The saturation field of the Hubbard model on the sodalite net

Spin-½ electrons move on an infinite three-dimensional lattice with sites A, B, C, D, E and F in each cell. Each cell's bonds, with the far end's cell offset in brackets, are A–B, A–C, B–D, C–E, D–F, E–F, A–E(1,0,0), B–F(1,0,0), C–B(0,1,0), E–D(0,1,0), D–A(0,0,1), F–C(0,0,1). Each site has four bonds.

  H = −Σ_bonds t T_ij + Σ_sites U d_i,

with T_ij = Σ_σ (c†_iσ c_jσ + h.c.), n_i = n_i↑ + n_i↓ and d_i = n_i↑ n_i↓. Here t = 1 and U = 5. There is n = 1 electron per site. A field adds −ω times the total Sᶻ. What is the least ω = ω_c at which the state with all spins up is a ground state?

Bounds are rounded outwards (lower ones down, upper ones up), and Lanczos's values of Δ up. Percentages come from the printed bounds.

A lower bound on ω_c. The polarized state cannot hop, and is an eigenstate of H with energy 0 per site. If one flipped spin changes H by Δ, a dilute gas of them wins for ω < −Δ. Apply S⁻_A − S⁻_B − S⁻_C + S⁻_D + S⁻_E − S⁻_F, summed over the cells R with phase exp(ik·R) at k = (π, π, π). Lanczos's recursion from this state has the diagonal elements 0, 5, 5, 5, 5 and squared couplings 16, 16, 14, 18. Two vectors give Δ = 2.5 − √(6.25 + 16) ≤ −2.2169, and further ones −2.7896, −2.9676 and −3.0591.
A larger basis has every configuration, up to translation, that H reaches in a few steps from a flip within one site. With 90 of them, the lowest Δ is about −2.254 at k = (0, 0, 0), −2.369 at (0, 0, π/2), −2.453 at (0, 0, π), −2.473 at (0, π, π/2), −2.499 at (2π/3, 2π/3, 2π/3), −2.677 at (π, π, π/2) and −2.790 at (π, π, π). At k = (π, π, π) the proved bounds are:
steps | configurations | ω_c is at least
1 | 30 | 2.2169
2 | 90 | 2.7896
3 | 210 | 2.9775
4 | 414 | 3.0653
5 | 726 | 3.1071
The flip can also fall apart. A hole at k = (π, π, π) changes H by at most −4.0000, and a distant down electron at k = (0, 0, 0) by at most 1.0000, so ω_c ≥ 3, which is no better.

An upper bound. Spread the terms of one cell of H − ωSᶻ − μ Σ n_i over equivalent places in a cluster operator h. The whole is then a positive sum of symmetric copies of h, so if all spins up is lowest in each, it is an exact ground state. The table has the least ω for which this was proved, with each type of term's total shared equally and with the shares optimized. All sites are equivalent. Sites are named by position, so B100 is site B of cell (1,0,0).
row | sites | bonds | equal weights | optimized | excess over 3.1071 | seconds
(a) | A000 B000 | 1 | 5.882 | 5.882 | 89% | <0.1
(b) | A000 B000 E100 | 2 | 5.865 | 5.179 | 67% | 0.1
(c) | A000 B000 E100 F100 | 4 | 4.849 | 4.849 | 56% | <0.1
(d) | A000 B000 C000 E100 | 3 | 6.394 | 4.789 | 54% | <0.1
(e) | A000 B000 C000 E100 F100 | 5 | 5.273 | 4.580 | 47% | 0.3
(f) | A000 C100 E100 F100 D110 | 4 | 7.022 | 4.532 | 46% | 0.2
(g) | A000 B000 C000 D000 E000 F000 | 6 | 4.571 | 4.571 | 47% | 0.5
(h) | A000 B000 C100 E100 F100 D110 | 6 | 5.827 | 4.382 | 41% | 0.8
(i) | A000 B000 C100 E100 F100 B110 D110 | 8 | 5.118 | 4.278 | 38% | 2
(j) | A000 B000 C000 C100 E100 F100 D110 | 7 | 6.076 | 4.271 | 37% | 3

Row (a), with sites numbered from 1 as listed, has bonds 12. At ω = 5.89 and μ = 1.061, take
  h = −12 T_12 + 30(d_1 + d_2)/2 − 6.366(n_1 + n_2)/2 − 35.34(Sᶻ_1 + Sᶻ_2)/2.
All spins up has −24.036. With Sᶻ lower by ½, 1, 3/2, … the lowest levels exceed that by about 0.02, 0.03, 17.69, 35.34. So ω_c ≤ 5.89. The table's 5.882 has a separate certificate, not shown, with less rounded coefficients.

Row (b) has bonds 12 13. At ω = 5.18 and μ = 1.839, take
  h = −12(T_12 + T_13)/2 + 21.536 d_1 + 8.464(d_2 + d_3)/2 − 9.446 n_1 − 1.588(n_2 + n_3)/2 − 15.539 Sᶻ_1 − 15.541(Sᶻ_2 + Sᶻ_3)/2.
All spins up has −26.574. The levels exceed that by about 0.40, 0.002, 3.44, 7.15, 21.56, 31.08. So ω_c ≤ 5.18. The table's 5.179 has a separate certificate.

Row (f) has bonds 13 23 34 35. At ω = 4.54 and μ = 2.5, take
  h = −12(T_13 + T_23 + T_34 + T_35)/4 + 10.408(d_1 + d_2 + d_4 + d_5)/4 + 19.592 d_3 − 5.204(n_1 + n_2 + n_4 + n_5)/4 − 9.796 n_3 − 13.636(Sᶻ_1 + Sᶻ_2 + Sᶻ_4 + Sᶻ_5)/4 − 13.604 Sᶻ_3.
All spins up has −28.62. The levels exceed that by about 0.74, 0.01, 2.37, 3.01, 5.45, 6.08, 8.69, 9.21, 22.30, 27.24. So ω_c ≤ 4.54. The table's 4.532 has a separate certificate.

Row (h) has bonds 12 14 25 34 45 46. At ω = 4.39 and μ = 2.5, take
  h = −0.696(T_12 + T_25)/2 − 6.091(T_14 + T_45)/2 − 5.213(T_34 + T_46)/2 + 7.588(d_1 + d_5)/2 − 0.523 d_2 + 4.954(d_3 + d_6)/2 + 17.981 d_4 − 3.794(n_1 + n_5)/2 + 0.261 n_2 − 2.477(n_3 + n_6)/2 − 8.99 n_4 − 7.486(Sᶻ_1 + Sᶻ_5)/2 − 0.783 Sᶻ_2 − 5.692(Sᶻ_3 + Sᶻ_6)/2 − 12.379 Sᶻ_4.
All spins up has −28.17. The levels exceed that by about 0.003, 0.008, 0.23, 0.85, 2.82, 3.46, 5.61, 6.49, 8.87, 9.73, 21.84, 26.34. So ω_c ≤ 4.39. The table's 4.382 has a separate certificate.

Row (j) is best, and equal weights reach only 4.571. Result: 3.1071 ≤ ω_c ≤ 4.271. So no larger complex can lie more than 1.1639 per flip below the best of the trial states. The upper bound comes from row (j), by a separate certificate that is not shown.